Pairing of 42 active electrons in shells of a cubic grain: quasi-spin bounds

Above twelve frozen levels, the model keeps five levels at ε = 0, 1, 3, 4, 7 (in model units), with room for Ω = 6, 4, 6, 6, 6 time-reversed pairs. All 42 electrons are paired (seniority 0). With p_j pairs in level j, and S₊ = Σ S_j₊ creating a pair in any state,
H = 2 p₂ + 6 p₃ + 8 p₄ + 14 p₅ − G S₊S₋, G = 1.5.
Bound the lowest energy E in this sector.

Bounds are rounded outwards (lower ones down, upper ones up), and the terms that go into them to the safe side. Gaps come from the printed numbers, unless stated otherwise.

The levels are quasi-spins 3, 2, 3, 3, 3, with S_j₊S_j₋ = p_j(Ω_j − p_j + 1). The Fermi sea p = (6, 4, 6, 5, 0) gives E ≤ 84 − 1.5·(6·1 + 4·1 + 6·1 + 5·2) = 45. The total quasi-spin is ≤ 14, so its Casimir gives S₊S₋ ≤ 21·8 = 168 and E ≥ 84 − 1.5·168 = −168. The state φ that attains 168 fills each level to 3/4, and has energy (3/4)·176 − 252 ≤ −120.0.

Cauchy–Schwarz. Here the hole ordering S₊S₋ = S₋S₊ + 14 does better. With weights w = 0.18, 0.15, 0.21, 0.22, 0.24 of sum 1, S₋S₊ ≤ Σ S_j₋S_j₊/w_j, so H ≥ Σ f_j(p_j) − 21 with convex f_j:
f₁ = −(1.5/0.18)(p + 1)(6 − p), increments −33.3, −16.7, 0, 16.7, 33.3, 50.0
f₂ = 2 p − (1.5/0.15)(p + 1)(4 − p), increments −18.0, 2.0, 22.0, 42.0
f₃ = 6 p − (1.5/0.21)(p + 1)(6 − p), increments −22.6, −8.3, 6.0, 20.3, 34.6, 48.9
f₄ = 8 p − (1.5/0.22)(p + 1)(6 − p), increments −19.3, −5.6, 8.0, 21.6, 35.3, 48.9
f₅ = 14 p − (1.5/0.24)(p + 1)(6 − p), increments −11.0, 1.5, 14.0, 26.5, 39.0, 51.5
The 21 smallest increments end at 34.6 (next: 35.3) and give p = (5, 3, 5, 4, 4), so E ≥ −50 − 34 − 12.86 − 36.19 − 6.5 − 21 ≥ −160.6.

Pair vibrations (RPA). Close the lowest four levels, with 22 pairs and energy 92. Let b = S_j₋/√Ω_j above and S_j₊/√Ω_j below. Then b†b is at most the number of excitations and [b, b†] ≤ 1, so Bogoliubov's sum of squares for true bosons, if stable, still bounds H from below. Give the bosons the coupling 0.16, and bound the other 1.34 of G by the Casimir. The modes solve
6/z + 4/(z − 2) + 6/(z − 6) + 6/(z − 8) + 6/(14 − z) = 1/0.16.
At z = 10.86 the left side is at most 0.553 + 0.452 + 1.235 + 2.098 + 1.911 < 1/0.16, so this chemical potential is stable, and the roots below that are ≤ 0.58, 2.64, 6.72 and 10.86. Their shifts from the closed levels give the zero-point energy, and the missing pair counts at the chemical potential, so E ≥ 92 − 10.86 − (0.58 − 0) − (2.64 − 2) − (6.72 − 6) − (10.86 − 8) − 1.34·168 ≥ −148.8.

Two-level pieces. Write H as a sum of four pieces, each with one step of the spectrum and a share of G, so that E is at least the sum of their minima. With q pairs above level k, a piece is tridiagonal in q, for two quasi-spins that Perron–Frobenius makes maximal.
k | piece | quasi-spins | q | lowest ≥
1 | 2 q − 0.165 S₊S₋ | 3, 11 | 15 to 21 | 4.59
2 | 4 q − 0.435 S₊S₋ | 5, 9 | 11 to 18 | −20.63
3 | 2 q − 0.24 S₊S₋ | 8, 6 | 5 to 12 | −23.13
4 | 6 q − 0.66 S₊S₋ | 11, 3 | 0 to 6 | −85.84
Piece 1 has diagonal (9.21, 11.87, 15.19, 19.17, 23.81, 29.11, 35.07) and off-diagonal −0.165·(√672, √1020, √1080, √912, √600, √252). Shifted by −4.59, its pivots are 4.62, 3.32, 2.24, 1.43, 1.84, 15.6, 30 > 0.
Piece 2 has diagonal (1.37, 3.63, 7.63, 13.37, 20.85, 30.07, 41.03, 53.73) and off-diagonal −0.435·(√840, √1404, √1680, √1680, √1440, √1020, √504). Shifted by 20.63, its pivots are 22.0, 17.0, 12.7, 8.90, 5.75, 3.35, 3.98, 50 > 0.
Piece 4 has diagonal (−27.72, −37.56, −44.76, −49.32, −51.24, −50.52, −47.16) and off-diagonal −0.66·(√252, √600, √912, √1080, √1020, √672). Shifted by 85.84, its pivots are 58.1, 46.4, 35.4, 25.3, 16.0, 7.58, 0.038 > 0.
Summing all four, E ≥ −125.01.

Barta. No off-diagonal element of H is positive, so E is at least the least local energy Hψ/ψ of any ψ > 0. With the amplitude Π x_j^p_j on each placement of the 21 pairs, Hψ/ψ = Σ 2ε_j p_j − G[21 + (Σ p_j/x_j)(Σ (Ω_j − p_j) x_j)]. For x = 1, 0.9592, 0.8773, 0.8363, 0.7143, the five lowest of the 311 fillings p and the highest are
(6, 4, 0, 5, 6): 132 − 1.5·(21 + 24.549·6.1001) ≥ −124.13
(6, 4, 6, 5, 0): 84 − 1.5·(21 + 22.989·5.1221) ≥ −124.13
(3, 0, 6, 6, 6): 168 − 1.5·(21 + 25.4135·6.8368) ≥ −124.13
(0, 3, 6, 6, 6): 174 − 1.5·(21 + 25.5411·6.9592) ≥ −124.12
(2, 1, 6, 6, 6): 170 − 1.5·(21 + 25.456·6.8776) ≥ −124.12
(2, 4, 6, 6, 3): 134 − 1.5·(21 + 24.3837·6.1429) ≥ −122.18
So E ≥ −124.13.

The projected BCS state (S₁₊ + 0.96 S₂₊ + 0.87 S₃₊ + 0.83 S₄₊ + 0.71 S₅₊)²¹|0⟩/21! has a squared norm of about 2669, the t²¹ coefficient of (1 + t)⁶ (1 + 0.9216 t)⁴ (1 + 0.7569 t)⁶ (1 + 0.6889 t)⁶ (1 + 0.5041 t)⁶. It has ⟨p⟩ ≈ 4.83, 3.17, 4.54, 4.43, 4.03 and, from unrounded values, Σ 2ε_j⟨p_j⟩ ≤ 125.3751 and ⟨S₊S₋⟩ ≥ 165.73055, so E ≤ 125.3751 − 1.5·165.73055 ≤ −123.220. Barta's least and greatest local energies Hψ/ψ for a converged ψ > 0 (311 components, 10 ms) give −123.224 ≤ E ≤ −123.223, with ⟨p⟩ ≈ 4.83, 3.16, 4.54, 4.43, 4.04. That upper bound is a gain of 168.223 on the sea, of which this projected state misses 0.0018%.

The column G = 1.5 gives the gap from each lower bound above to −123.223, as a share of that gain. The other two use their own gains, and retuned, unrounded bounds.
method | G = 0.375 | G = 1.5 | G = 6 | time
Casimir | 192% | 27% | 5.9% | <1 ms
Cauchy–Schwarz | 35% | 22% | 17% | 40 ms
bosons | 86% | 15% | 3.5% | 90 ms
two-level pieces | 28% | 1.1% | 0.056% | 60 ms
Barta | 19% | 0.54% | 0.027% | 30 ms